A copper complex with 21 nuclei, in a field

An electron spin 1/2 has H = 100 Sᶻ + Σ A S·I (model values, MHz) with 1 × ⁶³Cu (I = 3/2, A = 60), 4 × ³¹P (I = 1/2, A = 50), 4 × ¹H (I = 1/2, A = 10), 8 × ¹H (I = 1/2, A = −3) and 4 × ³¹P (I = 1/2, A = −24). Bound the lowest energy E at M = Sᶻ + Σ Iᶻ = −7, 0 and 4.

Bounds are rounded outwards (lower ones down, upper ones up), and the pieces' minima and the coefficients in Hψ/ψ are rounded down. Gains and percentages come from the printed bounds.

A star of bonds has no sign problem, so by Perron–Frobenius each group's total spin K is maximal in the lowest state, K = (3/2, 2, 2, 4, 2). Give each a piece A S·K + βSᶻ − μm, with m = Sᶻ + Kᶻ. These sum to H − μM if Σβ = 100 + 4μ, and then E ≥ μM + the sum of their minima. Their lower Breit–Rabi levels are −A/4 − μm − ½√(A²(K+½)² + 2Aβm + β²), or AK/2 ± β/2 − μm in the stretched states m = ±(K+½). With μ = 0, β = (56, 37, 7, 0, 0) gives E ≥ −92.872 − 87.574 − 17.367 − 6.000 − 24.000 = −227.813 at every M.

Barta's bound is E ≥ min Hψ/ψ for any ψ > 0, with the off-diagonal elements made negative. View a group as 2K qubits with n up, and take ψ = Π zⁿ. To the diagonal energy, flip-flops add −Σ|A|z(2K − n)/2 with the electron up, and −Σ|A|n/(2z) with it down.

M = −7. The basis state Sᶻ = −1/2, Kᶻ = (3/2, 0, −2, −4, −2) gives E ≤ −(100 + 60×3/2 − 10×2 + 3×4 + 24×2)/2 = −115. With μ = −10 the minima are:
  A = 60, β = 39, at m = 0: −15 − ½√(120² + 39²) ≥ −78.090
  A = 50, β = 53, at m = −1/2: −12.5 − 5 − ½√(125² − 2650 + 53²) ≥ −80.318
  A = 10, β = 20, at m = −3/2: −2.5 − 15 − ½√(25² − 600 + 20²) ≥ −27.808
  A = −3, β = −20, at m = −9/2 (stretched): −6 + 10 − 45 ≥ −41.000
  A = −24, β = −32, at m = −3/2: 6 − 15 − ½√(60² − 2304 + 32²) ≥ −33.084
So E ≥ −78.090 − 80.318 − 27.808 − 41.000 − 33.084 + 70 = −190.3. With z = (1.1, 0.8, 0.097, 0.026, 0.88), Hψ/ψ is at least:
  electron up, Σn = 4: −248.492 + 63n₁ + 45n₂ + 5.485n₃ − 1.461n₄ − 1.44n₅, least at (0, 0, 0, 4, 0): −254.336
  electron down, Σn = 5: 25 − 57.273n₁ − 56.25n₂ − 56.547n₃ − 56.193n₄ − 1.637n₅, least at (3, 0, 2, 0, 0): −259.913
So E ≥ −259.913 by Barta. Diagonalizing 187 states certifies [−162.263, −162.262], with ⟨Kᶻ⟩ ≈ (0.51, 0.44, −1.88, −3.99, −1.79).

M = 0. The basis state Sᶻ = −1/2, Kᶻ = (3/2, 2, 2, −3, −2) gives E ≤ −(100 + 60×3/2 + 50×2 + 10×2 + 3×3 + 24×2)/2 = −183.5. With μ = 0 the minima are:
  A = 60, β = 56, at m = 1: −15 − ½√(120² + 6720 + 56²) ≥ −92.872
  A = 50, β = 37, at m = 3/2: −12.5 − ½√(125² + 5550 + 37²) ≥ −87.574
  A = 10, β = 7, at m = 3/2: −2.5 − ½√(25² + 210 + 7²) ≥ −17.367
  A = −3, β = 0, at m = −9/2 (stretched): −6 + 0 ≥ −6.000
  A = −24, β = 0, at m = −5/2 (stretched): −24 + 0 ≥ −24.000
So E ≥ −92.872 − 87.574 − 17.367 − 6.000 − 24.000 = −227.813. With z = (1.26, 1.26, 1.26, 1.26, 1.03), Hψ/ψ is at least:
  electron up, Σn = 11: −354.16 + 67.8n₁ + 56.5n₂ + 11.3n₃ + 0.39n₄ + 0.36n₅, least at (0, 0, 0, 7, 4): −349.99
  electron down, Σn = 12: 25 − 53.81n₁ − 44.842n₂ − 8.969n₃ + 0.309n₄ + 0.349n₅, least at (3, 4, 4, 1, 0): −351.365
So E ≥ −351.365 by Barta. Diagonalizing 900 states certifies [−199.676, −199.675], with ⟨Kᶻ⟩ ≈ (1.45, 1.94, 1.99, −2.99, −1.94).

M = 4. The basis state Sᶻ = −1/2, Kᶻ = (3/2, 2, 2, 1, −2) gives E ≤ −(100 + 60×3/2 + 50×2 + 10×2 − 3×1 + 24×2)/2 = −177.5. With μ = 1.1 the minima are:
  A = 60, β = 49, at m = 1: −15 − 1.1 − ½√(120² + 5880 + 49²) ≥ −91.402
  A = 50, β = 29, at m = 3/2: −12.5 − 1.65 − ½√(125² + 4350 + 29²) ≥ −86.289
  A = 10, β = 6, at m = 3/2: −2.5 − 1.65 − ½√(25² + 180 + 6²) ≥ −18.650
  A = −3, β = 14.4, at m = 1/2: 0.75 − 0.55 − ½√(13.5² − 43.2 + 14.4²) ≥ −9.107
  A = −24, β = 6, at m = −5/2 (stretched): −24 − 3 + 2.75 ≥ −24.250
So E ≥ −91.402 − 86.289 − 18.650 − 9.107 − 24.250 + 4.4 = −225.298. With z = (1.3, 1.3, 2.7, 13, 1.1), Hψ/ψ is at least:
  electron up, Σn = 15: −534.8 + 69n₁ + 57.5n₂ + 18.5n₃ + 18n₄ + 1.2n₅, least at (0, 0, 3, 8, 4): −330.5
  electron down, Σn = 16: 25 − 53.077n₁ − 44.231n₂ − 6.852n₃ + 1.384n₄ + 1.09n₅, least at (3, 4, 4, 1, 4): −332.819
So E ≥ −332.819 by Barta. Diagonalizing 570 states certifies [−194.455, −194.454], with ⟨Kᶻ⟩ ≈ (1.44, 1.93, 1.98, 1.01, −1.92).

Each bound's distance from the upper end of E's enclosure, relative to that end's gain below the basis state. The last two bounds optimize a log ψ that is quadratic in the n's:
M | gain | pieces | Barta | quadratic, lower | quadratic, upper
−7 | 47.262 | 59% | 207% | −163.16 (1.9%) | −162.253 (0.019%)
0 | 16.175 | 174% | 938% | −206.21 (40%) | −199.645 (0.19%)
4 | 16.954 | 182% | 816% | −201.51 (42%) | −194.400 (0.32%)